Ground-state bootstrap of an anharmonic well in a magnetic field

A spinless particle of unit mass and charge moves in ℝ², with ħ = 1, in a uniform field B = 1 across the plane. H = ½(p − A)² + V, with A = ½B(−y, x) and
  V = −2(x² + y²) − 0.1(x² + y²)² + x²y² + 0.5(x² + y²)³ + 2x².
Bound the ground energy E₀ on both sides.

Bounds, including those on V and trial energies, are rounded outwards (lower ones down, upper ones up). Widths, growth factors and percentages come from the printed numbers.

Expanded,
  H = 0.5p_x² + 0.5p_y² − 0.5xp_y + 0.5yp_x + 0.5x⁶ + 1.5x⁴y² + 1.5x²y⁴ + 0.5y⁶ − 0.1x⁴ + 0.8x²y² − 0.1y⁴ + 0.125x² − 1.875y².
Means are averaged over the symmetries (x, y) → (−x, −y); y → −y with complex conjugation. The equations of motion are
  i[H, x] = p_x + 0.5y
  i[H, y] = p_y − 0.5x
  i[H, p_x] = 0.5p_y − 3x⁵ − 6x³y² − 3xy⁴ + 0.4x³ − 1.6xy² − 0.25x
  i[H, p_y] = −0.5p_x − 3x⁴y − 6x²y³ − 3y⁵ − 1.6x²y + 0.4y³ + 3.75y
and stationarity gives
  O = xy: ⟨xp_y⟩ + ⟨yp_x⟩ − 0.5⟨x²⟩ + 0.5⟨y²⟩ = 0
  O = xp_x: ⟨p_x²⟩ + 0.5⟨xp_y⟩ + 0.5⟨yp_x⟩ − 3⟨x⁶⟩ − 6⟨x⁴y²⟩ − 3⟨x²y⁴⟩ + 0.4⟨x⁴⟩ − 1.6⟨x²y²⟩ − 0.25⟨x²⟩ = 0
  O = yp_y: ⟨p_y²⟩ − 0.5⟨xp_y⟩ − 0.5⟨yp_x⟩ − 3⟨x⁴y²⟩ − 6⟨x²y⁴⟩ − 3⟨y⁶⟩ − 1.6⟨x²y²⟩ + 0.4⟨y⁴⟩ + 3.75⟨y²⟩ = 0
No operator lowers the ground energy, so ⟨O†[H, O]⟩ ≥ 0:
  O = x − iy: −⟨xp_y⟩ + ⟨yp_x⟩ + 0.5⟨x²⟩ + 0.5⟨y²⟩ + 1 ≥ 0
  O = p_x + ip_y: −0.5⟨p_x²⟩ − 0.5⟨p_y²⟩ + 3⟨x⁵p_y⟩ − 3⟨x⁴yp_x⟩ + 6⟨x³y²p_y⟩ − 6⟨x²y³p_x⟩ + 3⟨xy⁴p_y⟩ − 3⟨y⁵p_x⟩ − 0.4⟨x³p_y⟩ − 1.6⟨x²yp_x⟩ + 1.6⟨xy²p_y⟩ + 0.4⟨y³p_x⟩ + 0.25⟨xp_y⟩ + 3.75⟨yp_x⟩ + 9⟨x⁴⟩ + 18⟨x²y²⟩ + 9⟨y⁴⟩ + 0.2⟨x²⟩ + 0.2⟨y²⟩ − 1.75 ≥ 0
  O = p_x − ip_y: 0.5⟨p_x²⟩ + 0.5⟨p_y²⟩ − 3⟨x⁵p_y⟩ + 3⟨x⁴yp_x⟩ − 6⟨x³y²p_y⟩ + 6⟨x²y³p_x⟩ − 3⟨xy⁴p_y⟩ + 3⟨y⁵p_x⟩ + 0.4⟨x³p_y⟩ + 1.6⟨x²yp_x⟩ − 1.6⟨xy²p_y⟩ − 0.4⟨y³p_x⟩ − 0.25⟨xp_y⟩ − 3.75⟨yp_x⟩ + 9⟨x⁴⟩ + 18⟨x²y²⟩ + 9⟨y⁴⟩ + 0.2⟨x²⟩ + 0.2⟨y²⟩ − 1.75 ≥ 0
  O = p_x − ix: −⟨p_x²⟩ + 0.5⟨xp_y⟩ − 0.5⟨yp_x⟩ − 3⟨x⁶⟩ − 6⟨x⁴y²⟩ − 3⟨x²y⁴⟩ + 7.9⟨x⁴⟩ + 7.4⟨x²y²⟩ + 1.5⟨y⁴⟩ − 0.85⟨x²⟩ + 0.8⟨y²⟩ + 0.625 ≥ 0
  O = p_y − iy: −⟨p_y²⟩ + 0.5⟨xp_y⟩ − 0.5⟨yp_x⟩ − 3⟨x⁴y²⟩ − 6⟨x²y⁴⟩ − 3⟨y⁶⟩ + 1.5⟨x⁴⟩ + 7.4⟨x²y²⟩ + 7.9⟨y⁴⟩ + 0.8⟨x²⟩ + 3.15⟨y²⟩ − 1.375 ≥ 0
Products of x and p are Weyl-ordered.

The lowest Landau level and V ≥ −1.681, which a sum of squares proves, give E₀ ≥ −1.181. With mixed moments, H equals 0.629 + v†Gv, where the positive pivots of G's Gaussian elimination show that it is a sum of squares:
  v = (p_y, ip_x, iy³, xy², x³, iy, x), G = [0.5, −0.148, −0.451, 0, 0, −0.089, −0.25; −0.148, 0.5, 0, 0.728, 0.288, 0.25, 0.54; −0.451, 0, 0.5, −0.213, −0.085, −0.05, 0.09; 0, 0.728, −0.213, 1.5, 0.75, 0.357, 0.4; 0, 0.288, −0.085, 0.75, 0.5, 0.142, −0.05; −0.089, 0.25, −0.05, 0.357, 0.142, 0.206, 0.273; −0.25, 0.54, 0.09, 0.4, −0.05, 0.273, 0.989], pivots ≈ 0.50, 0.46, 0.054, 0.34, 0.069, 0.0029, 0.0033
So E₀ ≥ 0.629.

By themselves, squares O†O with O above weight 3 add nothing, since their leading terms can't cancel. They count in the rows that impose both ⟨O†O⟩ ≥ 0 and ⟨O†[H, O]⟩ ≥ 0. The weights are 1 for x and y and 3 for each momentum. The table has the least and greatest ⟨H⟩ that the constraints allow, for all O up to a weight, from exactly checked semidefinite duals. The width between them is relative to E₀ − min V ≈ 2.39.

constraints | free moments | lower | upper | width | seconds
squares only | 17 | 0.661 | none | — | 0.02
both, weight 3 | 17 | 0.661 | 1.35 | 0.29 | 0.04
both, weight 4 | 30 | 0.693 | 0.774 | 0.034 | 0.09
both, weight 5 | 46 | 0.70379 | 0.717 | 0.0055 | 0.2
both, weight 6 | 63 | 0.704439 | 0.704523 | 3.5×10⁻⁵ | 0.8
both, weight 7 | 87 | 0.70447694 | 0.70447709 | 6.3×10⁻⁸ | 2

A trial state with 46 oscillator states a mode gives E₀ ≤ 0.70447702. With constraints left out at weight 5, each bound's distance from the opposite end of the best interval, [0.70447694, 0.70447702], grows by the factor in brackets:

restriction | lower | upper
momenta appear in no product | 0.693 (×17) | 1.28 (×46)
no O above weight 3 mixes variables | 0.685 (×28) | 1.00 (×24)
⟨O†[H, O]⟩ ≥ 0 only to weight 4, stationarity kept | 0.70378 (×1.0) | 0.747 (×3.4)
⟨O†O⟩ only to weight 4 | 0.6972 (×11) | 0.762 (×4.6)

With ⟨H⟩ at most the trial state's energy, the constraints bound other means, beside uncertified values.

mean of | certified at weight 5 | an optimum with squares only
L = xp_y − yp_x | [0.0376, 0.0428] | 0.11
x² + y² | [0.6815, 0.6884] | 0.74
x² − y² | [−0.2286, −0.2205] | −0.27
(x² + y²)² | [0.7789, 0.7860] | 0.83

The trial states (x + iy)ᵐ exp(−(x² + y²)/4v) have energies
  m = 0: 0.25/v − 1.75v + 0.2v² + 24v³ ≤ 0.941 at v = 0.27
  m = 1: 0.5/v − 0.5 − 3.5v + 0.6v² + 96v³ ≤ 2.054 at v = 0.22
At B = 0, weight 5 and a trial state put the ground energy in [0.62729, 0.62764], so the diamagnetic shift is in [0.076836, 0.077188]. Keeping the zero-field state adds B²⟨x² + y²⟩/8 ≈ 0.0870, which is 13% above the shift's upper bound. In other fields, at weight 5:

B | E₀ | ⟨xp_y − yp_x⟩
0.5 | [0.6466, 0.6552] | [0.0165, 0.0235]
1.5 | [0.796, 0.824] | [0.060, 0.104]
2 | [0.922, 0.967] | [0.08, 0.20]